Building the Kantorovich potential of five electrons on 9 sites of a triangular lattice

A finite lattice model has five electrons, at most one per site. Along two unit vectors at 60°, the sites are A (4,0), B (2,1), C (3,1), D (1,2), E (2,2), F (1,3), G (0,4), H (1,4), J (2,4):

      A
   B C
  D E
   F
  G H J

The Coulomb pair energy 60/r is rounded to w = 60, 35, 30, 23, 20, 17, 17, 15 at squared distances r² = 1, 3, 4, 7, 9, 12, 13, 16. The mean occupations are ρ = A 0.8, B 0.3, C 0.7, D 0.6, E 0.7, F 0.4, G 0.3, H 0.7, J 0.5. A plan is a mixture of configurations (lists of occupied sites) with these means, and V is the least mean repulsion of any plan. No quantum state with these occupations has less.

The pair energies are
   B  C  D  E  F  G  H  J
A 35 60 23 30 20 15 17 17
B    60 60 60 35 23 23 20
C       35 60 30 20 23 23
D          60 60 35 30 23
E             60 30 35 30
F                60 60 35
G                   60 30
H                      60

Given any potential u on the sites, call a configuration's repulsion minus its sum of u its net energy. If c is the lowest of the 126 net energies, averaging gives V ≥ c + Σ u_i ρ_i. Start from the Hartree potential Σ_{j≠i} w_ij ρ_j, rounded: u = A 120, B 195, C 175, D 170, E 193, F 203, G 156, H 151, J 136. The lowest is BCFGJ, with c = 336 − 195 − 175 − 203 − 156 − 136 = −529, so V ≥ −529 + 815.8 = 286.8.

If every lowest configuration has at most k electrons in a set S, but ρ(S) > k, raising u on S by δ gains δ(ρ(S) − k), until a fuller configuration ties. Each step scans many sets for an S with a large gain. It lists the configurations that are lowest, then one that ties with them soonest and its present net energy.
1. S = ACDEH has ρ = 3.5 but gets 1 from BCFGJ. ABEGJ has 2 there, at 290 − 120 − 195 − 193 − 156 − 136 = −510, so δ = 19. Now u = (139, 195, 194, 189, 212, 203, 156, 170, 136), c = −548, V ≥ 334.3.
2. S = ACHJ has ρ = 2.7 but gets 2 from ABEGJ, BCFGJ. ABCFH has 3 there, at 363 − 139 − 195 − 194 − 203 − 170 = −538, so δ = 10. Now u = (149, 195, 204, 189, 212, 203, 156, 180, 146), c = −568, V ≥ 341.3.
3. S = CEHJ has ρ = 2.6 but gets 2 from ABCFH, ABEGJ, BCFGJ. ACDEH has 3 there, at 373 − 149 − 204 − 189 − 212 − 180 = −561, so δ = 7. Now u = (149, 195, 211, 189, 219, 203, 156, 187, 153), c = −582, V ≥ 345.5.
4. S = ACEFGHJ has ρ = 4.1 but gets 4 from ABCFH, ABEGJ, ACDEH, BCFGJ, CDEGJ. ACEFH has 5 there, at 395 − 149 − 211 − 219 − 203 − 187 = −574, so δ = 8. Now u = (157, 195, 219, 189, 227, 211, 164, 195, 161), c = −614, V ≥ 346.3.
5. S = HJ has ρ = 1.2 but gets 1 from ABCFH, ABEGJ, ACDEH, ACEFH, BCFGJ, CDEGJ. BCFHJ has 2 there, at 369 − 195 − 219 − 211 − 195 − 161 = −612, so δ = 2. Now u = (157, 195, 219, 189, 227, 211, 164, 197, 163), c = −616, V ≥ 346.7.
6. S = ADFJ has ρ = 2.3 but gets 2 from ABCFH, ABEGJ, ACDEH, ACEFH, BCFGJ, BCFHJ, CDEGJ, CDEHJ. ACDFH has 3 there, at 358 − 157 − 219 − 189 − 211 − 197 = −615, so δ = 1. Now u = (158, 195, 219, 190, 227, 212, 164, 197, 164), c = −618, V ≥ 347.

The lowest configurations can now be mixed into ρ, and such a plan attains the bound:
probability | configuration | repulsion | sum of u
0.3 | ABEGJ | 35 + 30 + 15 + 17 + 60 + 23 + 20 + 30 + 30 + 30 = 290 | 908
0.3 | ACDFH | 60 + 23 + 20 + 17 + 35 + 30 + 23 + 60 + 30 + 60 = 358 | 976
0.2 | CDEHJ | 35 + 60 + 23 + 23 + 60 + 30 + 23 + 35 + 30 + 60 = 379 | 997
0.1 | ACDEH | 60 + 23 + 30 + 17 + 35 + 60 + 23 + 60 + 30 + 35 = 373 | 991
0.1 | ACEFH | 60 + 30 + 20 + 17 + 60 + 30 + 23 + 60 + 35 + 60 = 395 | 1013
Hence V = 0.3·290 + 0.3·358 + 0.2·379 + 0.1·373 + 0.1·395 = 347, which is 60.53 below the mean field, Σ_{i<j} w_ij ρ_i ρ_j = 407.53. Relative to that 60.53, the gap was 99.45% initially, 21% after step 1, 2.5% after step 3 and 0.50% after step 5.

A state with this density exceeds V by its mean net energy above c. The next configurations are ACDFJ (1 above), ACDHJ (1 above), ACEGJ (1 above), ACEFJ (3 above), ACEGH (3 above) and ABEFH (4 above), which ties with three others. So any state with this density, quantum or classical, whose repulsion is at most 347.1 has at least 90% of its probability on the nine lowest ones.